Grand potential of free fermions on the square lattice with third neighbours at T = 1

The infinite square lattice with third neighbours has a site at each integer (r₁,r₂). Sites that differ by (1,0) or (0,1) share a bond of type 1, and those that differ by (2,0) or (0,2) share a bond of type 2. Spinless fermions hop with the one-particle matrix h, whose elements are −1 on type 1 and −2 on type 2, at zero chemical potential. With Boltzmann's constant 1, bound W = −T ln 2 − Ω, where Ω is the grand potential per site.

Bounds are rounded outwards (lower ones down, upper ones up), and the gaps between them come from the printed numbers.

Over h's eigenvalues ε, Ω = ⟨ε⟩/2 − T⟨ln 2cosh(ε/2T)⟩. So W is the mean of g(x) = ln cosh((1/2)√x) over the spectrum of x = h². As a sum of T ln(1 + x/ν²) over Matsubara frequencies ν, g has derivatives of alternating sign. The largest absolute row sum of h is 12, so x ≤ 144.

Summing the squares in a row of hᵏ gives the diagonal of h²ᵏ.
h²: 4×2² + 4×1² = 20; h⁴: 20² + 4×8² + 20×4² + 4×2² + 4×1² = 996; h⁶: 4×96² + 4×57² + 8×27² + 21×24² + 4×13² + 24×12² + 4×8² + 4×6² = 72320.

For k = 0, 1, …, the moments mₖ = ⟨xᵏ⟩ begin 1, 20, 996, 72320, 6597668, 695031120, 79874765520, 9669511245680. The means of (144 − x)xᵏ begin 124, 1884, 71104, 3816412, 255033072, 20209715760.

A Gauss, Radau or Lobatto rule replaces the spectrum by a few weighted nodes with the same moments up to order K, fixing none, one or both ends of x's range as nodes. The others are the roots of a polynomial that is orthogonal under the weight which vanishes at those ends. The rule integrates a Hermite interpolant of g, whose remainder has one sign, so rules with a node at 0 give lower bounds and the others upper bounds.
K = 1: Lobatto gives (31/36) g(0) + (5/36) g(144), so W ≥ 0.737.
   Gauss gives g(20), so W ≤ 1.555.
K = 2: Radau gives (149/249) g(0) + (100/249) g(249/5), so W ≥ 1.139.
   Radau gives 0.9627 g(471/31) + (149/3993) g(144) ≈ 1.2283 + 0.1980, so W ≤ 1.427.
K = 3: Lobatto gives 0.5144 g(0) + 0.4698 g(37.74) + 0.01576 g(144) ≈ 0 + 1.118 + 0.084, so W ≥ 1.202.
   Gauss, from the roots of 149x² − 13100x + 113596, gives 0.8502 g(9.753) + 0.14978 g(78.166) ≈ 0.7749 + 0.5583, so W ≤ 1.334.
K = 4: Radau, from the roots of 28399x² − 3745165x + 83818433, gives 0.4438 g(0) + 0.5012 g(28.57) + 0.05499 g(103.3) ≈ 0 + 0.994 + 0.241, so W ≥ 1.235.
   Radau, from the roots of 329215x² − 21204697x + 133396337, gives 0.7592 g(7.066) + 0.2313 g(57.34) + 0.009523 g(144) ≈ 0.534 + 0.716 + 0.051, so W ≤ 1.301.

Gaps are relative to the last row's midpoint, W ≈ 1.27, and some odd K are skipped.
K | W ≥ | W ≤ | gap/W
5 | 1.251 | 1.285 | 2.7%
6 | 1.261 | 1.279 | 1.4%
7 | 1.2657 | 1.2747 | 0.71%
8 | 1.2678 | 1.2727 | 0.39%
10 | 1.2696 | 1.2711 | 0.12%
12 | 1.27012 | 1.27055 | 0.034%
14 | 1.27027 | 1.27041 | 0.011%
16 | 1.270314 | 1.270357 | 0.0034%
18 | 1.270329 | 1.270343 | 0.0011%
20 | 1.2703334 | 1.2703378 | 0.00035%
These rules and 20 exact moments took 0.2 s. The high-temperature series begins 5/2 − 83/16 + 226/9 − 4005727/23040 ≈ −151.4, with growing terms. Over a range of T, K = 8 gives:
T | W ≥ | W ≤
4 | 0.561426 | 0.561428
2 | 0.919223 | 0.919297
1 | 1.2678 | 1.2727
1/2 | 1.504 | 1.540
1/4 | 1.631 | 1.705

The derivatives of ½√x tanh(√x/2T) and of √x alternate too. At K = 20, the first gives the energy −1.716495 ≤ ⟨H − μN⟩ ≤ −1.716445 per site, hence for the entropy s = (⟨H − μN⟩ − Ω)/T, 0.246985 ≤ s ≤ 0.247040. The second gives −1.849 ≤ Ω ≤ −1.823 at T = 0.